A Jastrow factor for the transverse-field Ising model on an infinite decorated chain of three sites per cell

Each site has a spin ½ with Pauli matrices X, Y, Z, and a string is a product of these. H is the sum of h over all shifts of the site numbers by multiples of 3. Enclose the ground-state energy per cell, e₀, for
  (a) h = −2Z₁Z₂ − Z₁Z₃ − Z₂Z₅ − X₁ − X₂ − 4X₃
  (b) h = 3Z₁Z₂ + 2Z₁Z₃ + Z₂Z₅ − 5X₁ − 5X₂ − 5X₃
  (c) h = −3Z₁Z₂ − 4Z₁Z₃ − Z₂Z₅ − X₁ − 2X₂ − 2X₃

Bounds are rounded outwards (lower ones down, upper ones up). Percentages come from the rounded numbers as printed.

(a) Call a bond broken if its ZZ term is positive, and let ψ be the product of a factor x for each broken bond. No off-diagonal element of H is positive, so the least value of Hψ/ψ is a lower bound (Barta). Flipping a spin multiplies ψ by x for each of its bonds that breaks, and by 1/x for each that heals. Divide the size of each ZZ coupling into shares for its first and second site. Then Hψ/ψ is a sum over sites of a field term, the coefficient of X times those factors, and a bond term, the shares of the broken bonds minus those of the others. Each site can be minimized separately. Take
bond | x | shares of its two sites
1–2 | 2/5 | 5/4, 3/4
1–3 | 4/5 | 1/4, 3/4
2–5 | 4/5 | 1/2, 1/2
Each line names a site's bonds, up to shifts, and gives its field term plus its bond term for every pattern, in binary order with 1 for broken (00, 01, 10, 11 for two bonds):
  site 1 (1–2, 1–3), x = (2/5, 4/5), shares (5/4, 1/4): −8/25 − 3/2, −1/2 − 1, −2 + 1, −25/8 + 3/2; least −91/50
  site 2 (2–5, 1–2, 2–5), x = (4/5, 2/5, 4/5), shares (1/2, 3/4, 1/2): −32/125 − 7/4, −2/5 − 3/4, −8/5 − 1/4, −5/2 + 3/4, −2/5 − 3/4, −5/8 + 1/4, −5/2 + 3/4, −125/32 + 7/4; least −69/32
  site 3 (1–3), x = (4/5), shares (3/4): −16/5 − 3/4, −5 + 3/4; least −17/4
So e₀ ≥ −91/50 − 69/32 − 17/4 = −6581/800 ≥ −8.2263.

For an upper bound, take these blocks side by side (unnormalized, with Z = 1 on ↑), repeated every three sites:
  4|↑⟩ + |↓⟩ on site 1, with ⟨X₁⟩ = 8/17, ⟨Z₁⟩ = 15/17
  7|↑⟩ + |↓⟩ on site 2, with ⟨X₂⟩ = 7/25, ⟨Z₂⟩ = 24/25
  5|↑⟩ + 4|↓⟩ on site 3, with ⟨X₃⟩ = 40/41, ⟨Z₃⟩ = 9/41
A term's mean is the product of its parts' means in the blocks. This gives ⟨h⟩ = −2·(15/17)·(24/25) − (15/17)·(9/41) − (24/25)·(24/25) − 8/17 − 7/25 − 4·(40/41) ≤ −7.4624.

Hence −8.2263 ≤ e₀ ≤ −7.4624, a gap of 10% of the trial energy's depth below the spectrum's mean (at 0). A ring of 12 sites gives −7.498 (uncertified).

(b) Take
bond | x | shares of its two sites
1–2 | 3/4 | 3/2, 3/2
1–3 | 4/5 | 1, 1
2–5 | 7/8 | 1/2, 1/2
The site terms are
  site 1 (1–2, 1–3), x = (3/4, 4/5), shares (3/2, 1): −3 − 5/2, −75/16 − 1/2, −16/3 + 1/2, −25/3 + 5/2; least −35/6
  site 2 (2–5, 1–2, 2–5), x = (7/8, 3/4, 7/8), shares (1/2, 3/2, 1/2): −735/256 − 5/2, −15/4 − 3/2, −245/48 + 1/2, −20/3 + 3/2, −15/4 − 3/2, −240/49 − 1/2, −20/3 + 3/2, −1280/147 + 5/2; least −1825/294
  site 3 (1–3), x = (4/5), shares (1): −4 − 1, −25/4 + 1; least −21/4
So e₀ ≥ −35/6 − 1825/294 − 21/4 = −3389/196 ≥ −17.2909.

For an upper bound, start from the state with X₁ = X₂ = X₃ = 1, repeated every three sites. With c = cos θ and s = sin θ, U = exp(iθG/2) has U†PU = cP + i·sPG if P anticommutes with G. Apply U, with all its repeats, in turn for
  G = Z₁Y₂, c₁ = 24/25, s₁ = −7/25
  G = Z₁Y₃, c₂ = 40/41, s₂ = −9/41
Only products of the fixed strings have nonzero means in the starting state, so ⟨Z₁Z₂⟩ = s₁ = −7/25, ⟨Z₁Z₃⟩ = s₂ = −9/41, ⟨Z₂Z₅⟩ = 0, ⟨X₁⟩ = c₁c₂ = 192/205, ⟨X₂⟩ = c₁ = 24/25, ⟨X₃⟩ = c₂ = 40/41. This gives ⟨h⟩ = 3·(−7/25) + 2·(−9/41) − 5·(192/205) − 5·(24/25) − 5·(40/41) = −15.64.

Hence −17.2909 ≤ e₀ ≤ −15.64, a gap of 11% of the trial energy's depth below the spectrum's mean (at 0). A ring of 12 sites gives −15.702.

(c) Take
bond | x | shares of its two sites
1–2 | 2/3 | 1, 2
1–3 | 1/3 | 5/4, 11/4
2–5 | 2/3 | 1/2, 1/2
The site terms are
  site 1 (1–2, 1–3), x = (2/3, 1/3), shares (1, 5/4): −2/9 − 9/4, −2 + 1/4, −1/2 − 1/4, −9/2 + 9/4; least −89/36
  site 2 (2–5, 1–2, 2–5), x = (2/3, 2/3, 2/3), shares (1/2, 2, 1/2): −16/27 − 3, −4/3 − 2, −4/3 + 1, −3 + 2, −4/3 − 2, −3 − 1, −3 + 2, −27/4 + 3; least −4
  site 3 (1–3), x = (1/3), shares (11/4): −2/3 − 11/4, −6 + 11/4; least −41/12
So e₀ ≥ −89/36 − 4 − 41/12 = −89/9 ≥ −9.8889.

For an upper bound, take these blocks side by side, repeated every three sites:
  4|↑↑⟩ + |↑↓⟩ on sites 1 and 3, with ⟨X₁⟩ = 0, ⟨Z₁⟩ = 1, ⟨X₃⟩ = 8/17, ⟨Z₁Z₃⟩ = 15/17
  5|↑⟩ + |↓⟩ on site 2, with ⟨X₂⟩ = 5/13, ⟨Z₂⟩ = 12/13
This gives ⟨h⟩ = −3·(12/13) − 4·(15/17) − (12/13)·(12/13) − 2·(5/13) − 2·(8/17) ≤ −8.8611.

Hence −9.8889 ≤ e₀ ≤ −8.8611, a gap of 12% of the trial energy's depth below the spectrum's mean (at 0). A ring of 12 sites gives −8.966.